12 repelling beads joined by 11 springs into a tree

Classical beads a to l move in three dimensions. Each of the springs ab, bc, cd, ck, de, ef, fg, fi, gh, ij, kl has the energy r²/2, and each of the 66 pairs of beads adds 1/r, r being their distance. Springs can cross. Enclose the lowest energy E₀.

Bounds are rounded outwards (lower ones down, upper ones up), the best c down, and energies in other dimensions up. Gaps come from the printed bounds.

For any w > 0, 1/r ≥ m(w) − wr²/2 with m = (3/2)w^(1/3), and equality at w = 1/r³. Giving each pair a weight w leaves Σ m(w) plus a quadratic form in the positions, with the matrix Ω = L − L(w), where L is the springs' graph Laplacian and L(w) that of the weights. So Ω ⪰ 0 proves E₀ ≥ Σ m(w).

Equal weights. The degrees are 1, 2, 3, 2, 2, 3, 2, 1, 2, 1, 2, 1, and det(λ − L) = λ(λ − 2)(λ² − 3λ + 1)²(λ² − 5λ + 3)(λ⁴ − 9λ³ + 25λ² − 22λ + 2). Its lowest nonzero root, 0.10239, must cover the eigenvalue 12w of L(w), so w = 0.008532 (rounded down) and E₀ ≥ 20.22.

Paths. There are 11, 12, 13, 10, 8, 8, 4 pairs at graph distances D = 1, 2, 3, 4, 5, 6, 7. Try w = c/D³. By Cauchy–Schwarz a pair's r² is at most D times the sum of r² along a shortest path, so it loads each spring there by c/D², shared equally among such paths. The loads, divided by c, are
cd ef: 1 + 3/4 + 5/9 + 6/16 + 8/25 + 8/36 + 4/49 = 3.3044
de: 1 + 2/4 + 5/9 + 8/16 + 8/25 + 8/36 + 4/49 = 3.1794
bc ck fg fi: 1 + 3/4 + 4/9 + 3/16 + 3/25 + 4/36 + 2/49 = 2.6539
ab gh ij kl: 1 + 1/4 + 2/9 + 2/16 + 1/25 + 2/36 + 2/49 = 1.7336
Loads up to 1 keep Ω ⪰ 0, so c ≈ 0.3026. The unrounded c gives m ≈ 1.0071, 0.5035, 0.3357, 0.2518, 0.2014, 0.1678, 0.1439 and E₀ ≥ 27.53. Testing Ω directly allows c = 0.3664, for 29.34.

Free weights. E is convex in the Gram matrix of the beads, so its minimum in 11 dimensions is easy to find, and its unrounded distances give the best w, here rounded down.
pairs | D | r | w | m
ab gh ij kl | 1 | 1.175 | 0.615 | 1.27561
bc ck fg fi | 1 | 1.417 | 0.351 | 1.05810
cd ef | 1 | 1.583 | 0.252 | 0.94745
de | 1 | 1.529 | 0.279 | 0.98015
ac cl fh fj | 2 | 2.591 | 0.0574 | 0.57862
bd dk eg ei | 2 | 2.691 | 0.0513 | 0.55735
bk gi | 2 | 2.249 | 0.0879 | 0.66694
ce df | 2 | 3.112 | 0.0331 | 0.48162
ad dl eh ej | 3 | 3.787 | 0.0184 | 0.39600
ak bl gj hi | 3 | 3.238 | 0.0294 | 0.46296
be dg di ek | 3 | 4.130 | 0.0142 | 0.36323
cf | 3 | 4.695 | 0.00966 | 0.31946
ae dh dj el | 4 | 5.145 | 0.00734 | 0.29151
al hj | 4 | 4.047 | 0.015 | 0.36993
bf cg ci fk | 4 | 5.669 | 0.00548 | 0.26445
af ch cj fl | 5 | 6.630 | 0.00343 | 0.22622
bg bi gk ik | 5 | 6.612 | 0.00345 | 0.22665
ag ai bh bj gl hk il jk | 6 | 7.539 | 0.00233 | 0.19886
ah aj hl jl | 7 | 8.432 | 0.00166 | 0.17761
Ω has the diagonal 0.246, 0.834, 1.871, 1.253, 1.253, 1.871, 0.834, 0.246, 0.834, 0.246, 0.834, 0.246, and exact elimination finds only the positive pivots 0.246, 0.232, 0.508, 0.609, 0.586, 1.06, 0.525, 0.01, 0.02, 0.0004, 0.007. So E₀ ≥ 31.335. Weights of 14 digits (0.02 s) give 31.351729, and with the best of 150 descents in 3D,
31.351729 ≤ E₀ ≤ 31.351730.

Relative to the upper bound, the gap is 36% with equal weights, 12% with paths, 6.4% with the best c and under 0.0001% with free weights. The relaxed optimum spans 3 dimensions (numerically), with Σx² = 116, 10.7, 10.7 along its principal axes. The best energies found in 1D (36.6507) and in 2D (31.3574) obey the same bound.